Casimir bounds for spins 3/2 on a ring of 15 with second-neighbour bonds

All 15 sites have spin s = 3/2. H = Σ J Sᵢ·Sⱼ over 30 bonds:
J = 2 on 1–2, 1–15, 2–3, 3–4, 4–5, 5–6, 6–7, 7–8, 8–9, 9–10, 10–11, 11–12, 12–13, 13–14, 14–15
J = 1 on 1–3, 1–14, 2–4, 2–15, 3–5, 4–6, 5–7, 6–8, 7–9, 8–10, 9–11, 10–12, 11–13, 12–14, 13–15
Bound E₀, the lowest of its 1.1×10⁹ energies, by splitting H into solvable pieces.

Bounds are rounded outwards (lower ones down, upper ones up). Gaps, the slack and its shares come from the printed numbers.

If H is a sum of pieces, E₀ is at least the sum of their lowest eigenvalues. S(A) sums the spins on the sites A, so S(A)² = Σ s(s+1) + 2Σ Sᵢ·Sⱼ. Two such spins of sizes a and b, coupled to c (written a ⊗ b → c), have S(A)·S(B) = [c(c+1) − a(a+1) − b(b+1)]/2. Images are under the 30 symmetries generated by (2 15)(3 14)(4 13)(5 12)(6 11)(7 10)(8 9) and (1 2 3 4 5 6 7 8 9 10 11 12 13 14 15).

Minimizing each bond, E₀ ≥ −15×2×(3/2)×(3/2 + 1) − 15×(3/2)×(3/2 + 1) = −168.75. That would need S₁·S(2,3,14,15) = −4×3.75 = −15, below its minimum −10.5.

A star is a site with some of its neighbours. A linear program shares the couplings among stars:
  0.5 S₁·S(2,3,15) ≥ −0.5×(3/2)×(9/2 + 1) = −4.125 [30 images]
Pairs in several pieces get their full J: 4×0.5 = 2 on 1–2; 2×0.5 = 1 on 1–3 (and pairs equivalent by symmetry). So E₀ ≥ −30×4.125 = −123.75. No weights do better: ⟨Sᵢ·Sⱼ⟩ = −3 on 1–2; −2.25 on 1–3 (and images) obeys all such inequalities at this energy. But it makes S(1,2,3)² = 11.25 + 2×(−2×3 − 2.25) = −5.25, below its minimum 0.75.

Adding triangles:
  0.5 S(1,2,3)² ≥ 0.5×(1/2)×(3/2) = 0.375 [15 images]
Pairs in several pieces get their full J: 2×1 = 2 on 1–2 (and pairs equivalent by symmetry). Subtract the squares' s(s+1) terms, 22.5×3.75 = 84.375. So E₀ ≥ 15×0.375 − 84.375 = −78.75. Bicliques such as S(1,2)·S(3,15) gain nothing.

S(A)², S(B)² and S(A)·S(B) commute, so mixed pieces are solvable too, bonded or not:
  0.5 S(1,2)·S(3,15) + 0.5 S(1,2)² is least at 2 ⊗ 3 → 1: 0.5×(−8) + 0.5×6 = −1 [15 images]
Pairs in several pieces get their full J: 1 + 2×0.5 = 2 on 1–2; 2×0.5 = 1 on 1–3 (and pairs equivalent by symmetry). Subtract the squares' s(s+1) terms, 15×3.75 = 56.25. So E₀ ≥ −15×1 − 56.25 = −71.25.

Any state's mean energy bounds E₀ from above. A collinear state with 2, 5, 8, 11, 14 down frustrates 1–3, 1–15, 3–4, 4–6, 6–7, 7–9, 9–10, 10–12, 12–13, 13–15 and gives −10×4.5 − 10×2.25 + 5×2.25 + 5×4.5 = −33.75. In a coupled state Sᵢ acts as gᵢS(A) (projection theorem), with g = 1 at first. Joining A to B adds the energy K times the product S(A)·S(B), where K = Σ J gᵢgⱼ over the bonds between them:
  S₄ with S₅, 3/2 ⊗ 3/2 → 1: product (2 − 3.75 − 3.75)/2 = −2.75, K = 2, energy −5.5; g scales by 1/2 and 1/2.
  S₂ with S₃, 3/2 ⊗ 3/2 → 1: product (2 − 3.75 − 3.75)/2 = −2.75, K = 2, energy −5.5; g scales by 1/2 and 1/2.
  S₁ with S(2,3), 3/2 ⊗ 1 → 1/2: product (0.75 − 3.75 − 2)/2 = −2.5, K = 2×(1/2) + 1×(1/2) = 1.5, energy −3.75; g scales by (3.75 − 2.5)/0.75 = 5/3 and −2/3.
  S(1,2,3) with S₁₅, 1/2 ⊗ 3/2 → 1: product (2 − 0.75 − 3.75)/2 = −1.25, K = 2×(5/3) + 1×(−1/3) = 3, energy −3.75; g scales by (0.75 − 1.25)/2 = −1/4 and 5/4.
  S(1,2,3,15) with S₁₄, 1 ⊗ 3/2 → 1/2: product (0.75 − 2 − 3.75)/2 = −2.5, K = 1×(−5/12) + 2×(5/4) = 25/12, energy −125/24; g scales by (2 − 2.5)/0.75 = −2/3 and 5/3.
  S(1,2,3,14,15) with S₁₃, 1/2 ⊗ 3/2 → 1: product (2 − 0.75 − 3.75)/2 = −1.25, K = 2×(5/3) + 1×(−5/6) = 2.5, energy −3.125; g scales by (0.75 − 1.25)/2 = −1/4 and 5/4.
  S(1,2,3,13,14,15) with S₁₂, 1 ⊗ 3/2 → 1/2: product (0.75 − 2 − 3.75)/2 = −2.5, K = 2×(5/4) + 1×(−5/12) = 25/12, energy −125/24; g scales by (2 − 2.5)/0.75 = −2/3 and 5/3.
  S(1,2,3,12,13,14,15) with S₁₁, 1/2 ⊗ 3/2 → 1: product (2 − 0.75 − 3.75)/2 = −1.25, K = 2×(5/3) + 1×(−5/6) = 2.5, energy −3.125; g scales by (0.75 − 1.25)/2 = −1/4 and 5/4.
  S(1,2,3,11…15) with S₁₀, 1 ⊗ 3/2 → 1/2: product (0.75 − 2 − 3.75)/2 = −2.5, K = 2×(5/4) + 1×(−5/12) = 25/12, energy −125/24; g scales by (2 − 2.5)/0.75 = −2/3 and 5/3.
  S(1,2,3,10…15) with S₉, 1/2 ⊗ 3/2 → 1: product (2 − 0.75 − 3.75)/2 = −1.25, K = 2×(5/3) + 1×(−5/6) = 2.5, energy −3.125; g scales by (0.75 − 1.25)/2 = −1/4 and 5/4.
  S(1,2,3,9…15) with S₈, 1 ⊗ 3/2 → 1/2: product (0.75 − 2 − 3.75)/2 = −2.5, K = 2×(5/4) + 1×(−5/12) = 25/12, energy −125/24; g scales by (2 − 2.5)/0.75 = −2/3 and 5/3.
  S(1,2,3,8…15) with S₇, 1/2 ⊗ 3/2 → 1: product (2 − 0.75 − 3.75)/2 = −1.25, K = 2×(5/3) + 1×(−5/6) = 2.5, energy −3.125; g scales by (0.75 − 1.25)/2 = −1/4 and 5/4.
  S(1,2,3,7…15) with S(4,5), 1 ⊗ 1 → 2: product (6 − 2 − 2)/2 = 1, K = 2×1×(1/15552)×(1/2) + 2×(1/15552)×(1/2) + 1×(1/2)×(5/4) = 4861/7776, energy 4861/7776; g scales by 1/2 and 1/2.
  S(1…5,7…15) with S₆, 2 ⊗ 3/2 → 1/2: product (0.75 − 6 − 3.75)/2 = −4.5, K = 1×(1/4) + 2×(1/4) + 2×(5/8) + 1×(−5/24) = 43/24, energy −8.0625.
So E₀ ≤ −2×5.5 − 2×3.75 − 4×125/24 − 4×3.125 + 4861/7776 − 8.0625 < −59.270, with S = 1/2.

method | certified E₀ | relative gap to −65.704
30 bonds | ≥ −168.750 | 157%
+ 165 stars | ≥ −123.750 | 88%
+ 15 triangles | ≥ −78.750 | 20%
+ 15 bicliques | ≥ −78.750 | 20%
15 pieces as above | ≥ −71.250 | 8.4%
SDP, ⟨O†O⟩ ≥ 0 for O linear in the spins (7 moments, <0.1 s) | ≥ −84.376 | 28%
SDP, O quadratic (231 moments, 0.3 s) | ≥ −68.300 | 4.0%
collinear | ≤ −33.750 | 49%
coupled | ≤ −59.270 | 9.8%
matrix-product state (80 multiplets kept, S = 1/2, 4 s) | ≤ −65.704 | 0

Uncertified ⟨Sᵢ·Sⱼ⟩, averaged over images, in the matrix-product state (coupled state in brackets): −1.75 (−2.24) on 1–2, −0.89 (0.53) on 1–3. The last split's slack, −65.704 + 71.25 = 5.546, divides among its pieces by how far their means in that state (from unrounded correlations) exceed their minima:
piece | mean | minimum | share with images
0.5 S(1,2)·S(3,15) + 0.5 S(1,2)² | −0.63 | −1 | 100%